Pairing of 8 active electrons in shells on a sphere's surface: quasi-spin bounds

Above two frozen levels, the model keeps five levels (l=2, l=3, l=4, l=5, l=6) at ε = 0, 3, 7, 12, 18 (in model units), with room for Ω = 5, 7, 9, 11, 13 time-reversed pairs. All 8 electrons are paired (seniority 0). With p_j pairs in level j, and S₊ = Σ S_j₊ creating a pair in any state,
H = 6 p₂ + 14 p₃ + 24 p₄ + 36 p₅ − G S₊S₋, G = 2.
Bound the lowest energy E in this sector.

Bounds are rounded outwards (lower ones down, upper ones up), and the terms that go into them to the safe side. Gaps come from the printed numbers, unless stated otherwise.

The levels are quasi-spins 5/2, 7/2, 9/2, 11/2, 13/2, with S_j₊S_j₋ = p_j(Ω_j − p_j + 1). The Fermi sea p = (4, 0, 0, 0, 0) gives E ≤ 0 − 2·(4·2) = −16. The total quasi-spin is ≤ 45/2, so its Casimir gives S₊S₋ ≤ 4·42 = 168 and E ≥ 0 − 2·168 = −336. The state φ that attains 168 fills each level to 4/45, and has energy (4/45)·900 − 336 ≤ −256.0.

Cauchy–Schwarz. With weights w = 0.14, 0.18, 0.21, 0.23, 0.24 of sum 1, S₊S₋ ≤ Σ S_j₊S_j₋/w_j, so H ≥ Σ f_j(p_j) with convex f_j:
f₁ = −(2/0.14) p(6 − p), increments −71.4, −42.9, −14.3, 14.3, 42.9
f₂ = 6 p − (2/0.18) p(8 − p), increments −71.8, −49.6, −27.3, −5.1, 17.1, 39.3, 61.6
f₃ = 14 p − (2/0.21) p(10 − p), increments −71.7, −52.7, −33.6, −14.6, …, 80.7
f₄ = 24 p − (2/0.23) p(12 − p), increments −71.7, −54.3, −36.9, −19.5, …, 102.3
f₅ = 36 p − (2/0.24) p(14 − p), increments −72.3, −55.7, −39.0, −22.3, …, 127.7
The 4 smallest increments end at −71.7 (next: −71.4) and give p = (0, 1, 1, 1, 1), so E ≥ 0 − 71.78 − 71.72 − 71.66 − 72.34 ≥ −287.5.

Cooper pairs as bosons. Since p_j ≥ S_j₊S_j₋/Ω_j, Cauchy–Schwarz shows that each pair has at least the energy z, for any z < 0 with G Σ Ω_j/(2ε_j − z) ≤ 1. At z = −71.79 that sum is 2·(5/71.79 + 7/77.79 + 9/85.79 + 11/95.79 + 13/107.79) < 1, so E ≥ 4·(−71.79) ≥ −287.2.

Two-level pieces. Write H as a sum of four pieces, each with one step of the spectrum and a share of G, so that E is at least the sum of their minima. With q pairs above level k, a piece is tridiagonal in q, for two quasi-spins that Perron–Frobenius makes maximal.
k | piece | quasi-spins | q | lowest ≥
1 | 6 q − 0.32 S₊S₋ | 5/2, 20 | 0 to 4 | −33.67
2 | 8 q − 0.5 S₊S₋ | 6, 33/2 | 0 to 4 | −62.90
3 | 10 q − 0.62 S₊S₋ | 21/2, 12 | 0 to 4 | −86.15
4 | 12 q − 0.56 S₊S₋ | 16, 13/2 | 0 to 4 | −83.85
Piece 1 has diagonal (−2.56, −9.68, −15.52, −20.08, −23.36) and off-diagonal −0.32·(√320, √702, √912, √740). Shifted by 33.67, its pivots are 31.1, 22.9, 15.0, 7.37, 0.029 > 0.
Piece 2 has diagonal (−18, −23.5, −27, −28.5, −28) and off-diagonal −0.5·(√1188, √1920, √2046, √1440). Shifted by 62.90, its pivots are 44.9, 32.8, 21.3, 10.3, 0.084 > 0.
Piece 3 has diagonal (−44.64, −40.22, −33.32, −23.94, −12.08) and off-diagonal −0.62·(√1728, √2622, √2640, 42). Shifted by 86.15, its pivots are 41.5, 29.9, 19.2, 9.22, 0.56 > 0.
Summing all four, E ≥ −266.57.

Barta. No off-diagonal element of H is positive, so E is at least the least local energy Hψ/ψ of any ψ > 0. With the amplitude Π x_j^p_j on each placement of the 4 pairs, Hψ/ψ = Σ 2ε_j p_j − G[4 + (Σ p_j/x_j)(Σ (Ω_j − p_j) x_j)]. For x = 1, 0.9229, 0.8368, 0.7494, 0.666, the five lowest of the 70 fillings p and the highest are
(0, 0, 0, 4, 0): 96 − 2·(4 + 5.33761·32.8953) ≥ −263.165
(0, 0, 0, 0, 4): 144 − 2·(4 + 6.0060061·33.2289) ≥ −263.146
(0, 0, 4, 0, 0): 56 − 2·(4 + 4.78012·32.5457) ≥ −263.145
(4, 0, 0, 0, 0): 0 − 2·(4 + 4·31.8929) ≥ −263.144
(0, 4, 0, 0, 0): 24 − 2·(4 + 4.33417·32.2013) ≥ −263.132
(2, 0, 0, 0, 2): 72 − 2·(4 + 5.003004·32.5609) ≥ −261.805
So E ≥ −263.165.

The projected BCS state (S₁₊ + 0.92 S₂₊ + 0.84 S₃₊ + 0.75 S₄₊ + 0.67 S₅₊)⁴|0⟩/4! has a squared norm of about 26484, the t⁴ coefficient of (1 + t)⁵ (1 + 0.8464 t)⁷ (1 + 0.7056 t)⁹ (1 + 0.5625 t)¹¹ (1 + 0.4489 t)¹³. It has ⟨p⟩ ≈ 0.662, 0.797, 0.867, 0.857, 0.818 and, from unrounded values, Σ 2ε_j⟨p_j⟩ ≤ 66.934 and ⟨S₊S₋⟩ ≥ 164.79093, so E ≤ 66.934 − 2·164.79093 ≤ −262.647. Barta's least and greatest local energies Hψ/ψ for a converged ψ > 0 (70 components, 20 ms) give −262.653 ≤ E ≤ −262.652, with ⟨p⟩ ≈ 0.662, 0.804, 0.865, 0.860, 0.809. That upper bound is a gain of 246.652 on the sea, of which this projected state misses 0.0020%.

The column G = 2 gives the gap from each lower bound above to −262.652, as a share of that gain. The other two use their own gains, and retuned, unrounded bounds.
method | G = 0.5 | G = 2 | G = 8 | time
Casimir | 215% | 30% | 6.5% | <1 ms
Cauchy–Schwarz | 18% | 10% | 8.0% | 70 ms
bosons | 31% | 10% | 4.5% | 0.1 s
two-level pieces | 37% | 1.6% | 0.080% | 60 ms
Barta | 7.1% | 0.21% | 0.010% | 30 ms